Counting the bound states of the well r e^(−r) + 4r e^(−4r)

In the continuum in three dimensions, H = −∇² + V(r) (ħ = 1, mass ½), with V(r) = −50(r e^(−r) + 4r e^(−4r)). For E = 0, −4 and −10, limit the number N(ℓ) of levels below E with angular momentum ℓ, and the total Σ(2ℓ + 1)N(ℓ).

Limits and their constants are rounded outwards to the digits shown (lower ones down, upper ones up), before being turned into whole counts. The tables' limits and the percentages come from the printed numbers.

In t = ln r, N(ℓ) counts the levels of −d²/dt² − q below −λ², where λ = ℓ + ½ and q = r²(E − V). At E = 0, q = 50r³(1 + 4e^(−3r))e^(−r), which peaks at r ≈ 3.0. As q ≤ 67.25 ≤ 8.5², only ℓ ≤ 7 can count (Hardy). Each nodal interval needs its own share of ∫q₊^p dt, where q₊ = max(q, 0) (Bargmann for p = 1, otherwise Glaser–Martin–Grosse–Thirring):
∫q₊ dt = 425/4 = 106.25, times 1/2, gives N ≤ 53.13/λ
∫q₊² dt = 12440091/2560 ≈ 4859.4, times 3/16, gives N ≤ 911.2/λ³
∫q₊⁴ dt ≈ 1.5185×10⁷, times 945/8192, gives N ≤ 1752000/λ⁷
Solvable wells in t, with y ∝ r^b, give both limits. Morse's c + A(2y − y²) has ⌈(√A − √(λ² − c))/|b| − ½⌉ levels. Pöschl and Teller's c + Ay/(1 + y)² has ⌈(√(A + b²/4) − 2√(λ² − c))/b − ½⌉ levels. A negative count means none. Interval arithmetic proves:
(a) Aimed at ℓ = 5, y = √(r/3) allows q ≥ −226.31 + 290(2y − y²), so N ≥ ⌈33.558 − 2√(λ² + 226.31)⌉.
(b) Aimed at ℓ = 0, y = (r/3.6)^(5/4) allows q ≥ −2.62 + 59(2y − y²), so N ≥ ⌈5.644 − 4√(λ² + 2.62)/5⌉.
(c) Aimed at ℓ = 5, y = (r/2.9)³ allows q ≤ 17.13 + 208y/(1 + y)², so N ≤ ⌈13/3 − 2√(λ² − 17.13)/3⌉ for λ² > 17.13.
(d) Aimed at ℓ = 0, y = (r/2.9)² allows q ≤ 272y/(1 + y)², so N ≤ ⌈7.762 − λ⌉.
The table has the three integral limits that depend on λ, which are to be rounded down, and the lettered ones, which are to be rounded up. Then come the range that all the limits prove, and the true N from a validated node count.
ℓ | p=1 | p=2 | p=4 | (a) | (b) | (c) | (d) | proved | N
0 | 106.3 | 7290 | 225000000 | 3.45 | 4.28 | none | 7.27 | 5–8 | 6
1 | 35.5 | 270 | 103000 | 3.32 | 3.87 | none | 6.27 | 4–7 | 5
2 | 21.3 | 58.4 | 2880 | 3.05 | 3.26 | none | 5.27 | 4–6 | 5
3 | 15.2 | 21.3 | 273 | 2.66 | 2.55 | none | 4.27 | 3–5 | 4
4 | 11.9 | 9.9995 | 46.9 | 2.15 | 1.81 | 3.16 | 3.27 | 3–4 | 3
5 | 9.66 | 5.48 | 11.6 | 1.52 | 1.05 | 1.92 | 2.27 | 2 | 2
6 | 8.18 | 3.32 | 3.58 | 0.78 | 0.28 | 0.993 | 1.27 | 1 | 1
7 | 7.09 | 2.16 | 1.32 | −0.07 | −0.50 | 0.17 | 0.27 | 0–1 | 1
The total, 151, is bracketed by 5 + 12 + 20 + 21 + 27 + 22 + 13 = 120 and 8 + 21 + 30 + 35 + 36 + 22 + 13 + 15 = 180. For ℓ ≤ 7, Bargmann alone allows 828, and all the integrals 611. Numerically, as λ rises from ½, N drops at λ ≈ 1.21446, 2.59219, 3.86825, 5.12443, 6.37365 and 7.60825. These have Σλ ≈ 26.78123 and Σλ³ ≈ 910.9843, which are 50% and 99.98% of their Lieb–Thirring limits, 53.13 and 911.2.

At E = −4, q = −4r² + 50r³e^(−r) + 200r³e^(−4r), which peaks at r ≈ 2.3 and vanishes at 0.0169 and 3.88. As q ≤ 40.09 ≤ 6.5², only ℓ ≤ 5 can count. The integrals are about 50.519, 1386.0 and 1539100, so N ≤ 25.26/λ, 259.9/λ³ and 177600/λ⁷.
(a) Aimed at ℓ = 4, y = (r/2.3)^(5/4) allows q ≥ −14.44 + 54(2y − y²), so N ≥ ⌈5.378 − 4√(λ² + 14.44)/5⌉.
(b) Aimed at ℓ = 0, y = (r/2.4)^(3/2) allows q ≥ −1.1 + 38(2y − y²), so N ≥ ⌈3.609 − 2√(λ² + 1.1)/3⌉.
(c) Aimed at ℓ = 4, y = (r/2.1)⁴ allows q ≤ 12.26 + 128y/(1 + y)², so N ≤ ⌈2.373 − √(λ² − 12.26)/2⌉ for λ² > 12.26.
(d) Aimed at ℓ = 0, y = (r/1.8)^(5/2) allows q ≤ 0.16 + 192y/(1 + y)², so N ≤ ⌈5.066 − 4√(λ² − 0.16)/5⌉.
ℓ | p=1 | p=2 | p=4 | (a) | (b) | (c) | (d) | proved | N
0 | 50.6 | 2080 | 22800000 | 2.31 | 2.83 | none | 4.83 | 3–5 | 4
1 | 16.9 | 77.1 | 10400 | 2.10 | 2.38 | none | 3.91 | 3–4 | 3
2 | 10.2 | 16.7 | 291 | 1.73 | 1.80 | none | 3.10 | 2–4 | 2
3 | 7.22 | 6.07 | 27.7 | 1.24 | 1.17 | none | 2.29 | 2–3 | 2
4 | 5.62 | 2.86 | 4.76 | 0.66 | 0.52 | 0.96 | 1.49 | 1 | 1
5 | 4.60 | 1.57 | 1.17 | 0.02 | −0.13 | 0.26 | 0.68 | 1 | 1
The total, 57, is bracketed by 3 + 9 + 10 + 14 + 9 + 11 = 56 and 5 + 12 + 20 + 21 + 9 + 11 = 78.

At E = −10, q = −10r² + 50r³e^(−r) + 200r³e^(−4r), which peaks at r ≈ 1.6 and vanishes at 0.0468 and 2.55. As q ≤ 17.14 ≤ 4.5², only ℓ ≤ 3 can count. The integrals are about 20.621, 243.66 and 49212, so N ≤ 10.32/λ, 45.69/λ³ and 5677/λ⁷.
(a) Aimed at ℓ = 0, y = (r/1.6)^(3/2) allows q ≥ −0.93 + 17(2y − y²), so N ≥ ⌈2.248 − 2√(λ² + 0.93)/3⌉.
(b) Aimed at ℓ = 2, y = (r/1.4)⁴ allows q ≤ 4.15 + 68y/(1 + y)², so N ≤ ⌈1.622 − √(λ² − 4.15)/2⌉ for λ² > 4.15.
(c) Aimed at ℓ = 0, y = (r/1.3)^(5/2) allows q ≤ 80y/(1 + y)², so N ≤ ⌈3.113 − 4λ/5⌉.
ℓ | p=1 | p=2 | p=4 | (a) | (b) | (c) | proved | N
0 | 20.7 | 366 | 727000 | 1.52 | none | 2.72 | 2–3 | 2
1 | 6.88 | 13.6 | 333 | 1.05 | none | 1.92 | 2 | 2
2 | 4.13 | 2.93 | 9.31 | 0.46 | 0.90 | 1.12 | 1 | 1
3 | 2.95 | 1.07 | 0.89 | −0.18 | 0.20 | 0.32 | 0 | 0
The total, 13, is bracketed by 2 + 6 + 5 = 13 and 3 + 6 + 5 = 14.